Exactly solvable pieces for the spin-1 Heisenberg model on a modulated kagome lattice, J = (1, 1/3)

Spins 1 sit on an infinite kagome lattice with a periodic pattern of couplings. Its 2D cell has nine sites (A1 to A6, B1 to B3), and B2(0,1) is B2 shifted by (0,1) cells. Each cell's 18 bonds form two symmetry classes:
class 1, J₁ = 1: A1–A2, A1–A3, A2–A5, A3–A4, A4–A6, A5–A6 (making hexagons)
class 2, J₂ = 1/3: A1–B1, A1–B3, A2–B1, A2–B2, A3–B2(0,1), A3–B3, A4–B1(1,0), A4–B2(0,1), A5–B2, A5–B3(1,−1), A6–B1(1,0), A6–B3(1,−1) (making a connected net)
H = Σ J Sᵢ·Sⱼ counts each bond once, with ħ = 1. Bound the ground-state energy per site, e.

Decimal bounds are rounded outwards (lower ones down, upper ones up). Gaps and percentages come from the printed numbers.

Let cₖ be the mean of ⟨S·S⟩ over class k. The classes have 2/3 and 4/3 bonds per site, so e = (2/3)c₁ + (4/9)c₂. An operator inequality on a small piece, averaged over its symmetry copies, constrains c₁ and c₂ in any state. Minimizing e under such constraints gives a lower bound. A piece's sites are numbered as listed, and a sum of spins shares its letter with its quantum number.

Single bonds allow −2 ≤ c₁, c₂ ≤ 1, so e ≥ −20/9, with the optimum c = (−2, −2).

Stars.
(a) On the three-arm star {A1, A2, A3, B1}, K = S₂+S₃+S₄ and T = S₁+K give S₁·K = (1/2)T(T+1) − (1/2)K(K+1) − 1, with minimum −4 at (K, T) = (3, 2) (next −3 at (2, 1), then −2 at (1, 0)). Its bonds 1–2, 1–3 (class 1) and 1–4 (class 2) give 2c₁ + c₂ ≥ −4, which the last optimum's −6 violates.
(b) On the four-arm star {A1, A2, A3, B1, B3}, K = S₂+S₃+S₄+S₅ and T = S₁+K give S₁·K = (1/2)T(T+1) − (1/2)K(K+1) − 1, with minimum −5 at (K, T) = (4, 3) (next −4 at (3, 2), then −3 at (2, 1)). Its bonds 1–2, 1–3 (class 1) and 1–4, 1–5 (class 2) give 2c₁ + 2c₂ ≥ −5, which the last optimum's −8 violates.
By (a) and (b), e = (2/9)(2c₁ + c₂) + (1/9)(2c₁ + 2c₂) ≥ −8/9 − 5/9 = −13/9, now at c = (−3/2, −1).

Simplices.
(c) On the triangle {A1, A2, B1}, T = S₁+S₂+S₃ gives S₁·S₂ + S₁·S₃ + S₂·S₃ = (1/2)T(T+1) − 3, with minimum −3 at T = 0 (next −2 at 1, then 0 at 2). Its bonds 1–2 (class 1) and 1–3, 2–3 (class 2) give c₁ + 2c₂ ≥ −3, which the last optimum's −7/2 violates.
The new optimum also rests on a piece of an earlier kind.
(d) On the two-arm star {A1, A2, A3}, K = S₂+S₃ and T = S₁+K give S₁·K = (1/2)T(T+1) − (1/2)K(K+1) − 1, with minimum −3 at (K, T) = (2, 1) (next −2 at (1, 0), then −1 at (1, 1) and (2, 2)). Its two bonds of class 1 give 2c₁ ≥ −3, which the last optimum's −3 just meets.
By (d) and (c), e = (2/9)(2c₁) + (2/9)(c₁ + 2c₂) ≥ −2/3 − 2/3 = −4/3, now at c = (−3/2, −3/4).

Pieces with weighted inner bonds.
(e) On the tailed triangle {A1, A3, A2, B1}, K = S₃+S₄, L = S₂+K and T = S₁+L give 2S₁·L + S₃·S₄ = T(T+1) − L(L+1) + (1/2)K(K+1) − 4, with minimum −7 at (K, L, T) = (1, 2, 1) and (2, 3, 2) (next −6 at (0, 1, 0)). Its bonds 1–2, 1–3 (class 1) and 1–4, 3–4 (class 2), counted with their weights, give 4c₁ + 3c₂ ≥ −7, which the last optimum's −33/4 violates.
By (d) and (e), e = (1/27)(2c₁) + (4/27)(4c₁ + 3c₂) ≥ −1/9 − 28/27 = −31/27, now at c = (−3/2, −1/3).

Trial states give upper bounds.
Point the spins in a plane, with A1 at 0°, A2 at 160°, A3 at 160°, A4 at 0°, A5 at 0°, A6 at 160°, B1 at 260°, B2 at 260°, B3 at 260° in every cell. Then c₁ = cos 160° and c₂ = cos 100°, so e ≤ −0.7036.
Put A2, A3 and A6 down and A1, A4, A5, B1, B2 and B3 up in every cell. Then 6 of 6 and 6 of 12 bonds are antiparallel, so c = (−1, 0) and e ≤ −2/3 < −0.6666.
On each antiparallel bond of class 1, with i up and j down, now apply exp(−2iθ SˣᵢSʸⱼ), and write s = sin θ, u = cos θ. These gates commute, and a partner of spin S shortens a site's mean spin by u^(2S). Summing 2S over a site's partners gives m = 4 (A1, A2, A3, A4, A5, A6) and 0 (B1, B2, B3). With g = uᵐ⁻¹, a gated bond's ⟨S·S⟩ is multiplied by gᵢgⱼ + s(gᵢ + gⱼ), and any other's by u^(2S) for each partner that its ends don't share:
  c₁ = −u⁶ − 2su³
  c₂ = 0
At s = 0.27, c ≈ (−1.278896, 0) and e ≤ −0.8525.
Or isolate the bonds {A1, A2}, {A3, A4} and {A5, A6}, repeated in every cell, and leave the other three spins unpolarized. Rotation-averaged ground states make all other bonds vanish. So e ≤ (−3 × 2)/9 = −2/3 < −0.6666.

Each row keeps the pieces above it, except in the last column. Gaps run from the exact fractions above to the −0.8525 of the gated state, relative to its magnitude.
pieces added | inequalities kept for these pieces (the strongest for each left side) | e ≥ | gap | e ≥ from these and single bonds
single bonds | 4 | −2.2223 | 161% | −2.2223
stars | 5 | −1.4445 | 69% | −1.4445
simplices | 1 | −1.3334 | 56% | −1.5556
pieces with weighted inner bonds | 17 | −1.1482 | 35% | −1.1718
The last column also rests on:
  c₁ − 2c₂ ≥ −2, from weights 1 (2–3) and −1 (1–2, 1–3) on the triangle {B1, A1, A2}
  for simplices, e = (4/9)c₁ + (2/9)(c₁ + 2c₂) ≥ −8/9 − 2/3 = −14/9
  for pieces with weighted inner bonds, e = (2/99)(c₁ − 2c₂) + (16/99)(4c₁ + 3c₂) ≥ −4/99 − 112/99 = −116/99
Of the inequalities kept in all rows together, 17 aren't printed above, as no bound in the table needs them.

So −1.1482 ≤ e ≤ −0.8525. The gated state leaves slack 0.4422 in (d) and 1.8844 in (e). Multiplied by 1/27 and 4/27, that is 6% and 94% of the gap of 0.2957. With e ≤ −0.8525, single bonds and the lettered inequalities force −1.500 ≤ c₁ ≤ −0.418; −1.291 ≤ c₂ ≤ 0.332.

Varying J₂ alone also uses:
  4c₁ + 6c₂ ≥ −8, from weights 2 (1–2, 1–3, 1–4, 1–5) and 1 (2–3, 4–5) on the bow tie {A1, A2, B1, A3, B3}
  2c₁ + 8c₂ ≥ −8, from weights 2 (1–2, 1–3, 1–4, 1–5) and 1 (2–3, 4–5) on the bow tie {B1, A1, A2, A4(−1,0), A6(−1,0)}
The bound is then a broken line:
J₂ | optimal c | e ≥
0 to 3/4 | (−3/2, −1/3) | −1 − (4/9)J₂
3/4 to 2 | (−4/5, −4/5) | −8/15 − (16/15)J₂